Order of two Bloch levels at k = (0, 1/2, 0) in a monoclinic lattice with space group Pc

A particle in the infinite continuum has H = −∇² + V, with

V = −0.6 C₁ − 0.3 C₂ + 0.4 C₃ − 0.5 C₄
C₁ = sin x
C₂ = cos y
C₃ = cos x cos y
C₄ = sin y sin z

The coordinates are the phases bᵢ·r of the cell's reciprocal basis, so ∇² = ∂x² + 0.5∂x∂z + 1.25∂y² + 1.5∂z², with energies in units of ħ²b₁²/2m. Reciprocal vectors G = (h, j, l) have integer entries, and |G|² = h² + 0.5hl + 1.25j² + 1.5l².

At Bloch vector k = (0, 1/2, 0), sector A is even under (x, y, z) → (x, −y, z + π). Sector B is odd under (x, −y, z + π). Bound their lowest levels, E_A and E_B, and Δ = E_B − E_A.

Bounds are rounded outwards (lower ones down, upper ones up), and each term in a sum's upper bound is rounded up. Percentages, and bounds on Δ for this V, come from the printed numbers.

Term by term V ≥ −(0.6×1 + 0.3×1 + 0.4×1 + 0.5×1) = −1.8, and subdividing the cell proves V ≥ v = −1.23.

Sector A has symmetrized waves of kinetic energy 0.3125, 1.3125, 1.3125, …, of which seven are needed.

function | kinetic energy t | mean square
f₁ = cos(y/2) | 0.3125 | 1/2
f₂ = cos x cos(y/2) | 1.3125 | 1/4
f₃ = sin x cos(y/2) | 1.3125 | 1/4
f₄ = sin(y/2) sin z | 1.8125 | 1/4
f₅ = cos(3y/2) | 2.8125 | 1/2
f₆ = cos x cos(3y/2) | 3.8125 | 1/4
f₇ = sin(3y/2) sin z | 4.3125 | 1/4

C₁f₁ = f₃
C₂f₁ = (1/2) f₁ + (1/2) f₅
C₃f₁ = (1/2) f₂ + (1/2) f₆
C₄f₁ = (1/2) f₄ + (1/2) f₇
Vf₁ = −0.15 f₁ + 0.2 f₂ − 0.6 f₃ − 0.25 f₄ − 0.15 f₅ + 0.2 f₆ − 0.25 f₇

So f₁ has energy θ = 0.3125 − 0.15 = 0.1625, and squared couplings (after normalization) w₂ = 0.2²/2 = 0.02, w₃ = 0.6²/2 = 0.18, w₄ = 0.25²/2 = 0.03125, w₅ = 0.15² = 0.0225, w₆ = 0.2²/2 = 0.02 and w₇ = 0.25²/2 = 0.03125. W = V − v is nonnegative with mean 1.08 in f₁, so Cauchy–Schwarz gives W ≥ |Wf₁⟩⟨Wf₁|/⟨f₁, Wf₁⟩ (Aronszajn). This rank-one term lifts the lowest level of −∇² + v from −0.9175 to at least E, for any E between that and the next level, 0.0825, at which Σ w/(t + v − E) ≤ 1.08²/(E + 0.9175) − 1.08. At E = −0.26 the left side is 0.2/0.3425 + 0.03125/0.8425 + 0.0225/1.8425 + 0.02/2.8425 + 0.03125/3.3425 ≤ 0.584 + 0.038 + 0.013 + 0.008 + 0.010 = 0.653 and the right is at least 0.693, so E_A ≥ −0.26. V averages −0.15 in f₃, so f₁ + u f₃ has energy (0.1625 − 0.6 u + 0.58125 u²)/(1 + 0.5 u²), and u = 0.52 gives E_A ≤ 0.01.

Sector B starts at t = 0.3125, 1.3125, 1.3125, …, of which seven are needed.

function | t | mean square
g₁ = sin(y/2) | 0.3125 | 1/2
g₂ = sin x sin(y/2) | 1.3125 | 1/4
g₃ = cos x sin(y/2) | 1.3125 | 1/4
g₄ = cos(y/2) sin z | 1.8125 | 1/4
g₅ = sin(3y/2) | 2.8125 | 1/2
g₆ = cos x sin(3y/2) | 3.8125 | 1/4
g₇ = cos(3y/2) sin z | 4.3125 | 1/4

C₁g₁ = g₂
C₂g₁ = −(1/2) g₁ + (1/2) g₅
C₃g₁ = −(1/2) g₃ + (1/2) g₆
C₄g₁ = (1/2) g₄ − (1/2) g₇
Vg₁ = 0.15 g₁ − 0.6 g₂ − 0.2 g₃ − 0.25 g₄ − 0.15 g₅ + 0.2 g₆ + 0.25 g₇

Here θ = 0.3125 + 0.15 = 0.4625, and w₂ = 0.6²/2 = 0.18, w₃ = 0.2²/2 = 0.02, w₄ = 0.25²/2 = 0.03125, w₅ = 0.15² = 0.0225, w₆ = 0.2²/2 = 0.02 and w₇ = 0.25²/2 = 0.03125. Now W has mean 1.38, and E = −0.13 lies between −0.9175 and 0.0825. The sum is 0.2/0.2125 + 0.03125/0.7125 + 0.0225/1.7125 + 0.02/2.7125 + 0.03125/3.2125 ≤ 0.942 + 0.044 + 0.014 + 0.008 + 0.010 = 1.018, against 1.38²/0.7875 − 1.38 ≥ 1.038, so E_B ≥ −0.13. V averages 0.15 in g₂, so g₁ + u g₂ has energy (0.4625 − 0.6 u + 0.73125 u²)/(1 + 0.5 u²), and u = 0.52 gives E_B ≤ 0.31.

So far −0.14 ≤ Δ ≤ 0.57, which leaves the order open. Now let P project on a sector's n functions of least kinetic energy, listed above or not. Ritz's upper bound ignores the rest. Schur's lower bound keeps the couplings to them, but lowers V to −1.23 among them. Aronszajn's lowers W = V + 1.23 ≥ 0 to WP(PWP)⁻¹PW, and also bounds the second level, which Temple's inequality needs.

sector | n | Ritz (upper) | Schur | Aronszajn | Temple | (upper − best lower)/splitting | time
A | 1 | 0.17 | −0.36 | −0.26 | no bound | 146% | 4 ms
A | 3 | −0.008 | −0.090 | −0.082 | −0.222 | 25% | 4 ms
A | 7 | −0.023 | −0.064 | −0.061 | −0.118 | 13% | 5 ms
A | 16 | −0.0491 | −0.0518 | −0.0516 | −0.0594 | 0.85% | 5 ms
A | 37 | −0.05110 | −0.05122 | −0.05122 | −0.05196 | 0.041% | 9 ms
A | 83 | −0.05120424 | −0.05120457 | −0.05120456 | −0.05120851 | 0.00011% | 21 ms
B | 1 | 0.47 | −0.24 | −0.13 | no bound | 204% | 4 ms
B | 3 | 0.292 | 0.186 | 0.194 | −0.079 | 33% | 4 ms
B | 7 | 0.269 | 0.228 | 0.231 | 0.184 | 13% | 5 ms
B | 16 | 0.2446 | 0.2422 | 0.2423 | 0.2353 | 0.78% | 5 ms
B | 37 | 0.24284 | 0.24269 | 0.24269 | 0.24180 | 0.051% | 9 ms
B | 83 | 0.24270930 | 0.24270897 | 0.24270897 | 0.24270491 | 0.00011% | 20 ms

Hence 0.29391321 ≤ Δ ≤ 0.29391386, and A is lower. Among all the levels at this k (uncertified), E_A is band 1 and E_B is band 2.

First-order perturbation theory gives Δ = 0.3. Second order gives 0.1625 − 0.2/1 − 0.03125/1.5 − 0.0225/2.5 − 0.02/3.5 − 0.03125/4 ≈ −0.0809 for A, which is provably too low, by about 10% of |Δ|. For B it gives 0.4625 − 0.2/1 − 0.03125/1.5 − 0.0225/2.5 − 0.02/3.5 − 0.03125/4 ≈ 0.2191, which is provably too low, by about 8.0% of |Δ|.

With λV in place of V, second order predicts Δ ≈ 0.3 λ.

λ | predicted | certified Δ
−1 | −0.300 | [−0.294, −0.293]
0.25 | 0.0750 | [0.0749, 0.0750]
0.5 | 0.150 | [0.149, 0.150]
1 | 0.300 | [0.293, 0.294]
2 | 0.600 | [0.536, 0.537]
4 | 1.20 | [0.729, 0.730]